Exact dimer ground states of a spin-(½, ½, 1, 1) chain with two dimers per cell

Each cell n ∈ ℤ has spins aₙ, bₙ, cₙ and dₙ of lengths ½, ½, 1 and 1 (ħ = 1), in that order. With Tₙ = aₙ + bₙ and Uₙ = cₙ + dₙ,

H = D + λV, D = Σₙ [0.5 Tₙ² + 0.5 Uₙ²], V = Σₙ [cₙ·Tₙ₊₁ − cₙ·Tₙ + bₙ·Uₙ].

Singlets on these dimers have energy 0. Bracket the range −λ₋ ≤ λ ≤ λ₊ in which no state is lower.

Bounds are rounded outwards (lower ones down, upper ones up), but values after ≈ are rounded to the nearest. Percentages come from the printed bounds.

If C is a spin, or a sum of spins, outside a dimer of total spin T, and has length at most ℓ, then −r T²/2 ≤ C·T ≤ ℓ T²/2, with r = 1 for ℓ = ½ and ℓ + 1 otherwise, the triplet being the worst case. H ≥ 0 as long as each dimer's term in D pays for its terms in λV.

For λ > 0, the terms of V, grouped by dimer, obey cₙ₋₁·Tₙ − cₙ·Tₙ ≥ −(2 + 1) Tₙ²/2 and bₙ·Uₙ ≥ −Uₙ²/2, so λ₊ ≥ 1/3. H is also the sum of the translates of

0.5 T₂² + 0.5 U₁² + λ[c₁·T₂ − c₂·T₂ + b₁·U₁],

which on b₁…c₂ first turns negative at |λ| = 0.9276 for total spin ½, 0.5519 for 3/2, 0.6055 for 5/2 and 2.0960 for 7/2 (and no sooner for any other), so λ₊ ≥ 0.551.

Any state with ⟨λV⟩ < 0 wins once |λ| > ⟨D⟩/|⟨V⟩|. Trial states that gained little or nothing are left out. As a product state that repeats every two cells, couple a₁ with b₁ to a singlet, so that ⟨a₁·b₁⟩ = −3/4; couple d₁ + a₂ (spin 3/2) with c₁ to total spin ½, pointing up, so that ⟨c₁·d₁⟩ = −5/3, ⟨c₁·a₂⟩ = −5/6, ⟨dᶻ₁⟩ = 5/9, ⟨aᶻ₂⟩ = 5/18 and ⟨cᶻ₁⟩ = −1/3; couple b₂ + c₂ (spin 3/2) with d₂ to total spin ½, pointing up, so that ⟨b₂·d₂⟩ = −5/6, ⟨c₂·d₂⟩ = −5/3, ⟨bᶻ₂⟩ = 5/18, ⟨cᶻ₂⟩ = 5/9 and ⟨dᶻ₂⟩ = −1/3. Per cell this has ⟨D⟩ = 121/162 and ⟨V⟩ = −155/162, so λ₊ ≤ 121/155 ≈ 0.7806. The best state of a finite run, with singlets elsewhere, gives λ₊ ≤ 0.6898 on c₁…d₂ (total spin 1) and 0.6647 on a₁…d₂ (1). Matrix-product states of bond dimension χ give λ₊ ≤ 1.4159/2.2808 ≤ 0.6208 (χ = 4), 1.3348/2.2763 ≤ 0.5864 (χ = 8), 1.2918/2.2146 ≤ 0.5834 (χ = 16) and 1.2990/2.2293 ≤ 0.5827 (χ = 32). Sharing each term among its copies in a cluster, equally or optimally, gives these lower bounds on λ₊:

best cluster tried of each length | equal shares | optimized | short of 0.5827 by | time
b₁…c₂ | 0.551 | 0.551 | 5.4% | 0.03 s
a₁…c₂ | 0.454 | 0.553 | 5.1% | 0.06 s
a₁…d₂ | 0.431 | 0.554 | 4.9% | 0.2 s
c₁…c₃ | 0.524 | 0.564 | 3.2% | 1 s
b₁…c₃ | 0.563 | 0.570 | 2.2% | 9 s

So 0.57 ≤ λ₊ ≤ 0.5827. The lower bound comes from the row b₁…c₃, and the upper from the state with χ = 32, by separate certificates that are not printed.

For λ < 0, the terms of −V, grouped by dimer, obey cₙ·Tₙ − cₙ₋₁·Tₙ ≥ −(2 + 1) Tₙ²/2 and −bₙ·Uₙ ≥ −(1/2) Uₙ²/2, so λ₋ ≥ 1/3. H is also the sum of the translates of

(1/6) T₁² + (1/3) T₂² + 0.5 U₁² + λ[c₁·T₂ − (5/6) c₁·T₁ − (1/6) c₂·T₂ + b₁·U₁],

which on a₁…c₂ first turns negative at |λ| = 0.6424 for total spin 0, 0.6423 for 1, 0.6424 for 2 and 1.0398 for 3 (and no sooner for any other), so λ₋ ≥ 0.642.

As a product state that repeats every two cells, couple a₁ + d₁ (spin 3/2) with c₁ to total spin ½, pointing up, so that ⟨a₁·c₁⟩ = −5/6, ⟨c₁·d₁⟩ = −5/3, ⟨aᶻ₁⟩ = 5/18, ⟨dᶻ₁⟩ = 5/9 and ⟨cᶻ₁⟩ = −1/3; likewise a₂ + d₂ with c₂, pointing down; point b₁ up and b₂ down. Per cell this has ⟨D⟩ = 11/9 and ⟨V⟩ = 37/27, so λ₋ ≤ 33/37 ≈ 0.8919. Finite runs give λ₋ ≤ 0.7627 on c₁…d₂ (total spin 1) and 0.7409 on a₁…d₂ (1). Matrix-product states give λ₋ ≤ 1.4129/1.9971 ≤ 0.7075 (χ = 4), 1.2842/1.8761 ≤ 0.6846 (χ = 8) and 1.2008/1.7709 ≤ 0.6781 (χ = 16). The shares printed above for a₁…c₂ are rounded, so its optimized bound below is higher. Clusters give these lower bounds on λ₋:

best cluster tried of each length | equal shares | optimized | short of 0.6781 by | time
c₁…d₂ | 0.601 | 0.629 | 7.2% | 0.04 s
a₁…c₂ | 0.372 | 0.643 | 5.2% | 0.04 s
a₁…d₂ | 0.528 | 0.647 | 4.6% | 0.2 s
c₁…c₃ | 0.425 | 0.652 | 3.8% | 1 s
a₁…b₃ | 0.575 | 0.662 | 2.4% | 3 s

So 0.662 ≤ λ₋ ≤ 0.6781. The lower bound comes from the row a₁…b₃, and the upper from the state with χ = 16, by separate certificates that are not printed.